Casimir bounds for Cu₁₄ as a hexacapped hexagonal bipyramid

All 14 sites are Cu²⁺ (s = 1/2). H = Σ J Sᵢ·Sⱼ over 36 bonds (model values, cm⁻¹):
J = 60 on 1–7, 1–12, 2–7, 2–8, 3–8, 3–9, 4–9, 4–10, 5–10, 5–11, 6–11, 6–12
J = 40 on 7–13, 8–14, 9–13, 10–14, 11–13, 12–14
J = 10 on the path 1–2–…–6, 1–6, 1–13, 1–14, 2–13, 2–14, 3–13, 3–14, 4–13, 4–14, 5–13, 5–14, 6–13, 6–14
Bound E₀, the lowest of its 16,384 energies, by splitting H into solvable pieces.

Bounds are rounded outwards (lower ones down, upper ones up). Gaps, the slack and its shares come from the printed numbers.

If H is a sum of pieces, E₀ is at least the sum of their lowest eigenvalues. S(A) sums the spins on the sites A, so S(A)² = Σ s(s+1) + 2Σ Sᵢ·Sⱼ. Two such spins of sizes a and b, coupled to c (written a ⊗ b → c), have S(A)·S(B) = [c(c+1) − a(a+1) − b(b+1)]/2. Images are under the 12 symmetries generated by (2 6)(3 5)(7 12)(8 11)(9 10)(13 14) and (1 2)(3 6)(4 5)(8 12)(9 11).

Minimizing each bond, E₀ ≥ −18×10×(1/2)×(1/2 + 1) − 12×60×(1/2)×(1/2 + 1) − 6×40×(1/2)×(1/2 + 1) = −855. That would need S₁₃·S(1…7,9,11) = −9×0.75 = −6.75, below its minimum −2.75.

A star is a site with some of its neighbours. A linear program shares the couplings among stars:
  5 S₁·S(2,7,12,13,14) ≥ −5×(1/2)×(5/2 + 1) = −8.75 [12 images]
  40 S₇·S(1,2,13) ≥ −40×(1/2)×(3/2 + 1) = −50 [6 images]
  10 S₁·S(7,12) ≥ −10×(1/2)×(1 + 1) = −10; likewise S₂·S(7,8), S₃·S(8,9), S₄·S(9,10), S₅·S(10,11) and S₆·S(11,12)
Pairs in several pieces get their full J: 2×5 = 10 on 1–2, 1–13; 40 + 10 + 2×5 = 60 on 1–7 (and pairs equivalent by symmetry). So E₀ ≥ −12×8.75 − 6×50 − 6×10 = −465. No weights do better: ⟨Sᵢ·Sⱼ⟩ = −0.25 on 1–2, 1–13, 7–13; −0.5 on 1–7 (and images) obeys all such inequalities at this energy. But it makes S(1,2,7)² = 2.25 + 2×(−0.25 − 2×0.5) = −0.25, below its minimum 0.75.

Adding triangles and tetrahedra:
  20 S₇·S(1,2,13) ≥ −20×(1/2)×(3/2 + 1) = −25 [6 images]
  20 S₁·S(7,12) ≥ −20×(1/2)×(1 + 1) = −20; likewise S₂·S(7,8), S₃·S(8,9), S₄·S(9,10), S₅·S(10,11) and S₆·S(11,12)
  5 S(1,2,7)² ≥ 5×(1/2)×(3/2) = 3.75; likewise S(1,6,12)², S(2,3,8)², S(3,4,9)², S(4,5,10)² and S(5,6,11)²
  5 S(1,7,13)² ≥ 5×(1/2)×(3/2) = 3.75 [12 images]
Pairs in several pieces get their full J: 2×20 + 2×10 = 60 on 1–7; 20 + 2×10 = 40 on 7–13 (and pairs equivalent by symmetry). Subtract the squares' s(s+1) terms, 270×0.75 = 202.5. So E₀ ≥ −6×25 − 6×20 + 6×3.75 + 12×3.75 − 202.5 = −405. Bicliques such as S(13,14)·S(1…6) gain nothing.

S(A)², S(B)² and S(A)·S(B) commute, so mixed pieces are solvable too, bonded or not:
  40 S₇·S(1,2,13) + 5 S(1,2,13)² is least at 1/2 ⊗ 3/2 → 1: 40×(−1.25) + 5×3.75 = −31.25 [6 images]
  20 S₇·S(1,2) ≥ −20×(1/2)×(1 + 1) = −20; likewise S₈·S(2,3), S₉·S(3,4), S₁₀·S(4,5), S₁₁·S(5,6) and S₁₂·S(1,6)
Pairs in several pieces get their full J: 40 + 20 = 60 on 1–7 (and pairs equivalent by symmetry). Subtract the squares' s(s+1) terms, 90×0.75 = 67.5. So E₀ ≥ −6×31.25 − 6×20 − 67.5 = −375.

Any state's mean energy bounds E₀ from above. A collinear state with 7…12 down frustrates 18 bonds and gives −12×15 − 6×10 + 18×2.5 = −195. In a coupled state Sᵢ acts as gᵢS(A) (projection theorem), with g = 1 at first. Joining A to B adds the energy K times the product S(A)·S(B), where K = Σ J gᵢgⱼ over the bonds between them:
  Align S(1,13) to 1: g = 1/2, inner bonds 10×0.25 = 2.5.
  Align S(2,3) to 1: g = 1/2, inner bonds 10×0.25 = 2.5.
  Align S(4,5,14) to 3/2: g = 1/3, inner bonds 3×10×0.25 = 7.5.
  Align S(11,12) to 1: g = 1/2.
  S(2,3) with S₈, 1 ⊗ 1/2 → 1/2: product (0.75 − 2 − 0.75)/2 = −1, K = 2×60×(1/2) = 60, energy −60; g scales by (2 − 1)/0.75 = 4/3 and −1/3.
  S(1,13) with S(2,3,8), 1 ⊗ 1/2 → 3/2: product (3.75 − 2 − 0.75)/2 = 0.5, K = 3×10×(1/2)×(2/3) = 10, energy 5; g scales by (2 + 0.5)/3.75 = 2/3 and 1/3.
  S(4,5,14) with S₁₀, 3/2 ⊗ 1/2 → 1: product (2 − 3.75 − 0.75)/2 = −1.25, K = 2×60×(1/3) + 40×(1/3) = 160/3, energy −200/3; g scales by (3.75 − 1.25)/2 = 5/4 and −1/4.
  S(1,2,3,8,13) with S₇, 3/2 ⊗ 1/2 → 1: product (2 − 3.75 − 0.75)/2 = −1.25, K = 60×(1/3) + 60×(2/9) + 40×(1/3) = 140/3, energy −175/3; g scales by (3.75 − 1.25)/2 = 5/4 and −1/4.
  S(1,2,3,7,8,13) with S(4,5,10,14), 1 ⊗ 1 → 2: product (6 − 2 − 2)/2 = 1, K = 3×10×(5/12)×(5/12) + 3×10×(5/18)×(5/12) + 40×(−5/36)×(5/12) = 1375/216, energy 1375/216; g scales by 1/2 and 1/2.
  S(1…5,7,8,10,13,14) with S₉, 2 ⊗ 1/2 → 3/2: product (3.75 − 6 − 0.75)/2 = −1.5, K = 60×(5/36) + 60×(5/24) + 40×(5/24) = 175/6, energy −43.75; g scales by (6 − 1.5)/3.75 = 6/5 and −1/5.
  S₆ with S(11,12), 1/2 ⊗ 1 → 1/2: product (0.75 − 0.75 − 2)/2 = −1, K = 2×60×(1/2) = 60, energy −60; g scales by (0.75 − 1)/0.75 = −1/3 and 4/3.
  S(1…5,7,8,9,10,13,14) with S(6,11,12), 3/2 ⊗ 1/2 → 1: product (2 − 3.75 − 0.75)/2 = −1.25, K = 4×10×(−1/3)×(1/4) + 2×60×(1/4)×(2/3) + 2×40×(1/4)×(2/3) = 30, energy −37.5.
So E₀ ≤ 2×2.5 + 7.5 − 2×60 + 5 − 200/3 − 175/3 + 1375/216 − 43.75 − 37.5 < −302.38, with S = 1.

method | certified E₀ | relative gap to −342.46
36 bonds | ≥ −855.00 | 150%
+ 1370 stars | ≥ −465.00 | 36%
+ 36 triangles and tetrahedra | ≥ −405.00 | 18%
+ 129 bicliques | ≥ −405.00 | 18%
12 pieces as above | ≥ −375.00 | 9.5%
SDP, ⟨O†O⟩ ≥ 0 for O linear in the spins (13 moments, <0.1 s) | ≥ −585.01 | 71%
SDP, O quadratic (297 moments, 0.3 s) | ≥ −348.69 | 1.8%
collinear | ≤ −195.00 | 43%
coupled | ≤ −302.38 | 12%
diagonalization (blocks ≤ 1001, 1 s) | −342.47 to −342.46 | 0

Uncertified ⟨Sᵢ·Sⱼ⟩, averaged over images, in the ground state (coupled state in brackets): 0.187 (0.165) on 1–2, −0.420 (−0.372) on 1–7, 0.185 (0.170) on 1–13, −0.306 (−0.270) on 7–13. The last split's slack, −342.46 + 375 = 32.54, divides among its pieces by how far their means in that state (from unrounded correlations) exceed their minima:
piece | mean | minimum | share with images
20 S₇·S(1,2) | −16.8 | −20 | 59%
40 S₇·S(1,2,13) + 5 S(1,2,13)² | −29.03 | −31.25 | 41%

Diagonalization finds S = 1 for the ground state. It puts other total spins, led by 0, above −326.33, so at least 16.13 cm⁻¹ higher.